A particle in a floor plan of 16 rectangles

· · · · · A · ·
· · · B C D · ·
· · E F G H I J
K L M N O · · ·
· · P · · · · ·

The columns are 1, 2, 1, 1, 1, 2, 4 and 3 wide, and the rows, from the top, 1, 4, 3, 3 and 4 high. Bound the lowest eigenvalue λ of the continuum −∇² in the lettered region, with ψ = 0 on its walls. How is the kinetic energy shared between the directions?

Bounds, including the ranges in percent, are rounded outwards (lower ones down, upper ones up). Gaps and those ranges come from the printed bounds.

Enlarging the region lowers λ, so the enclosing 15×15 box gives λ ≥ π²(1/225 + 1/225) ≥ 0.08772. Rounding it into a disc of the same area 76 also lowers it (Faber–Krahn), so λ ≥ 2.4048²π/76 ≥ 0.2390. Along a wall-to-wall chord of length ℓ, the kinetic energy is at least π²/ℓ² per unit probability. Summed over the axis-parallel chords through a point, 1/ℓ² is 1/144 + 1/100 = 61/3600 in E, F and G; 1/144 + 1/64 = 13/576 in H; 1/100 + 1/36 = 17/450 in M, N and O; 1/100 + 1/16 = 29/400 in B and C; 1/64 + 1/16 = 5/64 in D; 1/144 + 1/9 = 17/144 in I and J; and no less in A, K, L and P. So λ ≥ 61π²/3600 ≥ 0.1672.

The inscribed 4×7 rectangle BCDFGH gives λ ≤ 65π²/784 ≤ 0.8183. A better trial state mixes the normalized ground states of three rectangles, each extended by zero: u₁ on BCDFGH (4×7, level 0.8183), u₂ on EFGHIJ (12×3, level 1.166) and u₃ on EFGMNO (3×6, level 1.371). Where they overlap, (∫uᵢuⱼ, ∫∇uᵢ·∇uⱼ) is (0.252, 0.0681) for u₁u₂; (0.115, −0.0693) for u₁u₃; (0.144, 0.0494) for u₂u₃. These are rounded to the safe side, and ψ = 10u₁ + 3u₂ + 3u₃ has ∫ψ² ≥ 142.612 and ∫|∇ψ|² ≤ 105.4802, so λ ≤ 0.7397.

Hersch's method gives each shared edge its own number p, and adds p∫ψ² over that edge to the energy on one side and −p∫ψ² on the other, which changes nothing in total. Each rectangle then separates into intervals with these Robin coefficients at their ends (∞ at walls), and λ is at least the lowest rectangle's level. The table gives each interval's two coefficients and its ground state, with rounded constants and coordinates measured within the rectangle, and adds up the exact levels, each rounded down.

rectangle | x ends: ground state | y ends: ground state | level ≥
A | (∞, ∞): sin(πx/2) | (−1.56, ∞): sinh(1.37(1−y)) | 2.467 − 1.881 = 0.586
B | (∞, −0.74): sin(0.861x) | (−0.43, ∞): sinh(0.395(4−y)) | 0.740 − 0.157 = 0.583
C | (0.74, −0.04): cos(0.735x − 0.79) | (−0.19, ∞): sin(0.207(4−y)) | 0.539 + 0.042 = 0.581
D | (0.04, ∞): sin(0.810(2−x)) | (−0.31, 1.56): sinh(0.259(4−y) + 0.17) | 0.656 − 0.067 = 0.589
E | (∞, −0.89): sin(0.568x) | (0.01, ∞): sin(0.530(3−y)) | 0.322 + 0.280 = 0.602
F | (0.89, −0.23): cos(0.609x − 0.97) | (0.34, 0.43): cos(0.462y − 0.63) | 0.371 + 0.213 = 0.584
G | (0.23, 0.13): cos(0.589x − 0.37) | (0.91, 0.19): sin(0.485y + 0.49) | 0.347 + 0.235 = 0.582
H | (−0.13, 0.71): sin(0.376(2−x) + 0.49) | (∞, 0.31): sin(0.668y) | 0.141 + 0.446 = 0.587
I | (−0.71, 0.73): sinh(0.710(4−x) + 2.1) | (∞, ∞): sin(πy/3) | −0.505 + 1.096 = 0.591
J | (−0.73, ∞): sinh(0.710(3−x)) | (∞, ∞): sin(πy/3) | −0.504 + 1.096 = 0.592
K | (∞, −1.16): sinh(0.704x) | (∞, ∞): sin(πy/3) | −0.496 + 1.096 = 0.600
L | (1.16, −0.73): sinh(0.710x + 0.71) | (∞, ∞): sin(πy/3) | −0.504 + 1.096 = 0.592
M | (0.73, −0.17): cos(0.605x − 0.88) | (3.04, −0.01): sin(0.466y + 0.15) | 0.365 + 0.216 = 0.581
N | (0.17, 0.48): cos(0.773x − 0.22) | (∞, −0.34): sinh(0.0818y) | 0.596 − 0.007 = 0.589
O | (−0.48, ∞): sin(1.19(1−x)) | (∞, −0.91): sinh(0.902y) | 1.407 − 0.814 = 0.593
P | (∞, ∞): sin(πx) | (∞, −3.04): sinh(3.04y) | 9.869 − 9.242 = 0.627

Hence λ ≥ 0.581, set by C and M. Subdividing tightens this. Each row below uses the optimal p on its grid for the lower bound, and Rayleigh–Ritz with piecewise biquadratic functions for the upper one. Graded parts grow as 1:3:5:… from both ends.

parts per side | numbers p | functions | lower | upper | gap/upper | time
1 | 19 | 39 | 0.586 | 0.669 | 12% | 7 ms
2 equal | 102 | 205 | 0.612 | 0.657 | 6.8% | 20 ms
4 equal | 460 | 921 | 0.630 | 0.652 | 3.4% | 80 ms
8 equal | 1944 | 3889 | 0.6408 | 0.6503 | 1.5% | 0.2 s
8 graded | 1944 | 3889 | 0.6448 | 0.6494 | 0.71% | 0.4 s
16 graded | 7984 | 15969 | 0.6479 | 0.6492 | 0.20% | 0.9 s

The certificate's 0.581 closes 83% of the gap between Faber–Krahn's 0.2390 and the upper bound 0.6492.

Let T be the ground state's kinetic energy along the x axis. Multiplying that term by t is the same as dividing lengths along the axis by √t, and the new level is at most 0.6492 + (t − 1)T.

t | lower | upper | hence
0.25 | 0.28884 | 0.28967 | T ≤ 0.481
0.64 | 0.4889 | 0.4905 | T ≤ 0.446
0.81 | 0.5666 | 0.5685 | T ≤ 0.435
1.21 | 0.7279 | 0.7305 | T ≥ 0.374
1.44 | 0.8068 | 0.8097 | T ≥ 0.358
4 | 0.49 | 1.25 | T ≥ −0.0531

With 0.6479 ≤ λ ≤ 0.6492, T is 57% to 68% of λ along x (the best trial state has 62.7%).